Two-orbital bosons with pair exchange on the three-leg ladder at filling 1

Each site of the infinite three-leg ladder (A sites on the middle leg, B sites on the outer two) holds any number of bosons a and b, with n = n_a + n_b. An A site (1/3 of all) has 2 middle bonds and 2 rung bonds, and a B site has 2 outer bonds and 1 rung bond.
H = −Σ_middle K_ij − Σ_outer K_ij − ½ Σ_rung K_ij + Σ u_i, with K_ij = a_i†a_j + b_i†b_j + h.c. and u = (9/2)n(n − 1) − (3/2)(a†² + b†²)(a² + b²).
Bound e, the lowest energy per site at mean density ⟨n⟩ = 1.

Bounds and percentage ranges are rounded outwards (lower ends down, upper ends up). Gaps and other percentages come from the printed numbers.

Anderson's bound writes H as a sum of overlapping cluster Hamiltonians h, each at least its lowest level. Single bonds need no chemical potential here. Each h conserves N = Σ n, so small N can be diagonalized (levels at or near the minimum are rounded down, to certified floors). For the tail of large N, h is bounded by a sum of one-site floors, since ±K_ij ≤ n_i + n_j, and (a†² + b†²)(a² + b²) ≤ n² gives u ≥ −(9/2)n + 3n².
A middle bond has h = −K₁₂ + (1/3)(u₁ + u₂). On |b, b⟩, |a, b⟩, |a, a⟩, |b², 0⟩, |ab, 0⟩, |a², 0⟩ (symmetrized) it is [0, 0, 0, −2, 0, 0; 0, 0, 0, 0, −2, 0; 0, 0, 0, 0, 0, −2; −2, 0, 0, 2, 0, −1; 0, −2, 0, 0, 3, 0; 0, 0, −2, −1, 0, 2]. For N = 0…4 the lowest levels are 0, −1, −1.5616, −1.034, −0.021. For whole n the floor is n² − 2.5n ≥ 2n − 5 on each end, so h ≥ 2N − 10, which is at least 0 from N = 5 on.
An outer bond has h = −K₁₂ + 0.4(u₁ + u₂). For N = 0…4 the lowest levels are 0, −1, −1.4881, −0.729, 0.6. For whole n the floor is 1.2n² − 2.8n ≥ 3n − 6.8 on each end, so h ≥ 3N − 13.6, which is at least 1.4 from N = 5 on.
A rung bond, from A to B, has h = −½K₁₂ + (1/6)u₁ + 0.2u₂. For N = 0…4 the lowest levels are 0, −0.5, −0.7629, −0.444, 0.138. For whole n the floor is 0.5n² − 1.25n ≥ n − 2.5 on A and 0.6n² − 1.4n ≥ n − 2.4 on B, so h ≥ N − 4.9, which is at least 0.1 from N = 5 on.
So e ≥ 1/3 × (−1.5616) + 2/3 × (−1.4881) + 2/3 × (−0.7629) ≥ −2.022.

Trial states bound e from above. The best Gutzwiller product of one-site states that was found has probabilities P(0), P(1), … ≈ 0.214, 0.600, 0.177, 0.009, <0.001, … with a condensate amplitude of 0.85 on B, and 0.201, 0.575, 0.209, 0.014, 0.001, <0.001, … with a condensate amplitude of 0.90 on A. From its unrounded amplitudes, on-site energy 0.918 and hopping −2.014 give e ≤ −1.096. Products of clusters of 2 sites, holding 1/2 of the middle bonds and 1/2 of the outer bonds, give −1.146. Matrix-product states of bond dimension 2, 4 and 8 give −1.142, −1.186 and −1.224.

In the table, a cluster's bonds first have equal weights within a class, each with its share of its ends. Then each u, n and bond gets its own weight. The chemical potential is optimized for every entry. Sectors up to the listed N (lower for a row's smaller clusters) are certified one by one, on symmetric states, which hold the lowest level by Perron–Frobenius. A star is all the bonds at one site. An asterisk means that the tail's floor is reached, so a higher N could do better. Gaps from the reweighted bounds to −1.224 are relative to T = 2.08, the size of the hopping energy in the matrix-product state.
clusters | sites | N ≤ | states in the largest sector | e ≥ (equal) | e ≥ (reweighted) | gap | seconds
bonds | 2, 2, 2 | 18 | 1330 | −2.021 | −2.021 | 38% | 2
pairs of adjacent bonds of one class | 3, 3, 3 | 8 | 671 | −1.610 | −1.603 | 18% | 0.7
4-rings | 4 | 10 | 9752 | −1.619 | −1.619 | 19% | 0.8
stars | 5, 4 | 13 | 138644 | −1.474 | −1.466* | 12% | 46

For the stars, leaving the weights of n, of u or of the bonds unoptimized gives −1.468, −1.472 or −1.466. With all weights free, also making equivalent sites agree on every P(n) up to n = 4 gives −1.462. Thus −1.462 ≤ e ≤ −1.224, and the Gutzwiller bound is too high by 6.1% to 18% of T.

With the hopping scaled by s, using reweighted pairs of adjacent bonds of one class:
s | e ≥ | Gutzwiller e ≤
1/4 | −0.148 | 0.000
1/2 | −0.538 | −0.216
3/4 | −1.044 | −0.618
5/4 | −2.191 | −1.619
3/2 | −2.797 | −2.172
2 | −4.048 | −3.339
As e is concave in s, the true hopping energy at s = 1 is at least (−4.048 + 1.224)/1 = −2.824 and at most (−1.224 + 0.148)/0.75 < −1.434.